Second-order bounds on the C2–C3 π bond order in chlorobenzene

Chlorobenzene, C₆H₅Cl, is the planar ring C(Cl)–CH–CH–CH–CH–CH, numbered 1 to 6 in that order, with Cl7 on C1. The ring atoms lie on a circle in the yz plane, with z pointing from its centre to C1 and numbers increasing from +z towards +y, and outside bonds are radial. Its bonds, and their symmetric copies, are C1–C2 = 1.40, C2–C3 = 1.40, C3–C4 = 1.40, C1–Cl7 = 1.75 and C–H = 1.09 Å. Ĥ is the Coulomb Hamiltonian of 8 π electrons (50 more are frozen) in 7 orbitals: π₁² π₂² π₃² π₄² of Hartree–Fock (RHF) in cc-pVDZ, and the 3 virtual π combinations closest to the STO-3G space. Its rounded integrals define a finite-basis problem, not the continuum one. Energies are in Eh, with totals counted from E(RHF) = −689.641 Eh. The Fock levels are π₁ −0.540 (26% each on C1 and Cl7), π₂ −0.467 (58% on Cl7), π₃ −0.349, π₄ −0.335 (29% on C4), π₅ 0.219, π₆ 0.224 and π₇ 0.445. Percentages are uncertified weights of orbitals on atoms and, below, of vectors in excitations i → a of the RHF determinant (only the largest are listed).

ψ is the lowest of 260 ¹A₁ states (in C₂v), and A is the C2–C3 π bond order, ½(u†v + v†u) summed over spin, for their atomic p_x orbitals u and v, averaged over its C₂v images. Operators are projected on these states. Atomic orbitals are the valence STO-3G functions, projected on the active orbitals and Löwdin-orthogonalized. Enclose ⟨A⟩ in ψ with a width quadratic in the error of the trial states φ: Ritz vectors in the Hartree–Fock determinant's Krylov spaces. A sharp floor under the second level may be used. Bounds are rounded outwards. Widths are taken from the printed bounds; other table entries, intermediate steps and diagnostics use unrounded values.

As exceptions, shares of the width and ratios quoted in the text come from the printed numbers. The bound s on the sine of φ's angle to ψ is rounded up.

The one-electron matrix of A has the rounded eigenvalues −0.25 (×2), 0 (×3), 0.25 (×2). Filling the unrounded ones from either end with 4 pairs gives A₋ = −1 ≤ A ≤ A₊ = 1. The second ¹A₁ level (18% π₂ → π₅), rounded down, is β = 0.306. A verified Cholesky factorization of Ĥ − β plus a rank-one term proves that only ψ lies below it (this step needs the whole matrix, and is not timed below). Let E and a be the means in φ, r = (Ĥ − E)φ, σ = ‖r‖ and f = (A − a)φ. By Temple and Eckart, the sine of φ's angle to ψ is at most s = σ/√(σ² + (β − E)²).

For x ⊥ φ, subtracting [Ĥ, |x⟩⟨φ| − |φ⟩⟨x|] from A leaves ⟨A⟩ unchanged since ψ is an eigenstate (the hypervirial theorem). In φ, the mean becomes a′ = a − 2⟨r, x⟩ and the spread ρ = ‖f − Kx‖, where K is Ĥ − E projected off φ. Splitting ψ along and across φ then puts ⟨A⟩ between a′ ∓ 2sρ + s²(A∓ − a′ ∓ 2σ‖x‖), and solving Kx ≈ f removes the term linear in s.

Krylov 6 has E = −0.0672 and σ = 0.002403, so s = 0.002403/√(0.002403² + 0.3732²) ≈ 0.00644. It has a = 0.6312590, ‖f‖ = 0.3034 and ⟨r, f⟩ = −8.06×10⁻⁶. On f, K has mean 0.62298 and root mean square 0.67375, so the best multiple is x = (0.62298/0.67375²) f = 1.37 f, with ρ = 0.3034×√(1 − (0.62298/0.67375)²) ≈ 0.116. With x minimizing ρ among m vectors f, Kf, …:
m | ms | ρ | ‖x‖ | a′ | 2sρ | lower | upper
0 | – | 0.303 | 0 | 0.6312590 | 0.00391 | 0.6272 | 0.6352
1 | 0.2 | 0.116 | 0.416 | 0.6312811 | 0.00149 | 0.6297 | 0.6328
2 | 1 | 0.0484 | 0.559 | 0.6313013 | 0.000623 | 0.6306 | 0.6320
4 | 2 | 0.0122 | 0.608 | 0.6313074 | 0.000157 | 0.63108 | 0.63148
8 | 3 | 0.000722 | 0.613 | 0.6313058 | 9.30×10⁻⁶ | 0.63122 | 0.63134
16 | 4 | 1.79×10⁻⁶ | 0.613 | 0.6313059 | 2.30×10⁻⁸ | 0.631238 | 0.631322

At m = 16 the bounds are 0.6313059 − 2.30×10⁻⁸ − 4.15×10⁻⁵×(1.631 + 0.0029) and 0.6313059 + 2.30×10⁻⁸ + 4.15×10⁻⁵×(0.369 + 0.0029). The two terms in ρ are then 0.055% of the width, against 98% at m = 0. The last x is 27% π₄ → π₇, 19% π₁ → π₅ and 15% π₂ → π₅, and its largest contributions to a′ − a are −0.00014 (π₂ → π₅), 9.8×10⁻⁵ (π₁ → π₅) and 9.1×10⁻⁵ (π₃² → π₆²).

Diagonalization gives 0.6313044, from which these errors are counted. Each row uses the first m within 15% of its best width, and the last column divides its width by 0.0372, the distance from RHF's 0.6685 to the uncertified true 0.6313 (A₋ or A₊ marks a bound no better than that):
φ | dimension | σ | s | error of a | of the last a′ | width at m = 0 | m used | lower | upper | relative width
RHF | 1 | 0.227 | 0.596 | 0.037 | 0.037 | 1.3 | 2 | −0.1 | A₊ | 30
Krylov 2 | 2 | 0.0943 | 0.252 | 0.013 | 0.0057 | 0.41 | 4 | 0.51 | 0.68 | 4.6
Krylov 4 | 4 | 0.0212 | 0.0567 | −6.0×10⁻⁵ | 0.00014 | 0.076 | 8 | 0.6260 | 0.6329 | 0.19
Krylov 6 | 6 | 0.00240 | 0.00644 | −4.5×10⁻⁵ | 1.5×10⁻⁶ | 0.0080 | 16 | 0.631238 | 0.631322 | 0.0023
Krylov 8 | 8 | 0.000593 | 0.00159 | −3.0×10⁻⁵ | 1.1×10⁻⁷ | 0.0020 | 16 | 0.6313003 | 0.6313055 | 0.00014

From Krylov 2 to Krylov 8, s falls 160-fold, the plain width 200-fold and the corrected one 33000-fold. The RHF value, 0.66854894, is first excluded by Krylov 4, and Krylov 8 proves that correlation in this space lowers ⟨A⟩ by 0.0372434 to 0.0372487. Of the uncertified shift, −0.0372, changes of occupation (chiefly π₃ −0.078, π₄ −0.071, π₅ +0.080, π₆ +0.079 and π₇ +0.033) supply −0.0362. The other −0.0010 is off-diagonal, A_pq times the density matrix, with its largest terms from π₁–π₂ (2×0.0840×(−0.0133) ≈ −0.0022), π₂–π₄ (2×0.0263×0.0189 ≈ 0.00099) and π₁–π₅ (2×0.0920×0.00326 ≈ 0.00060).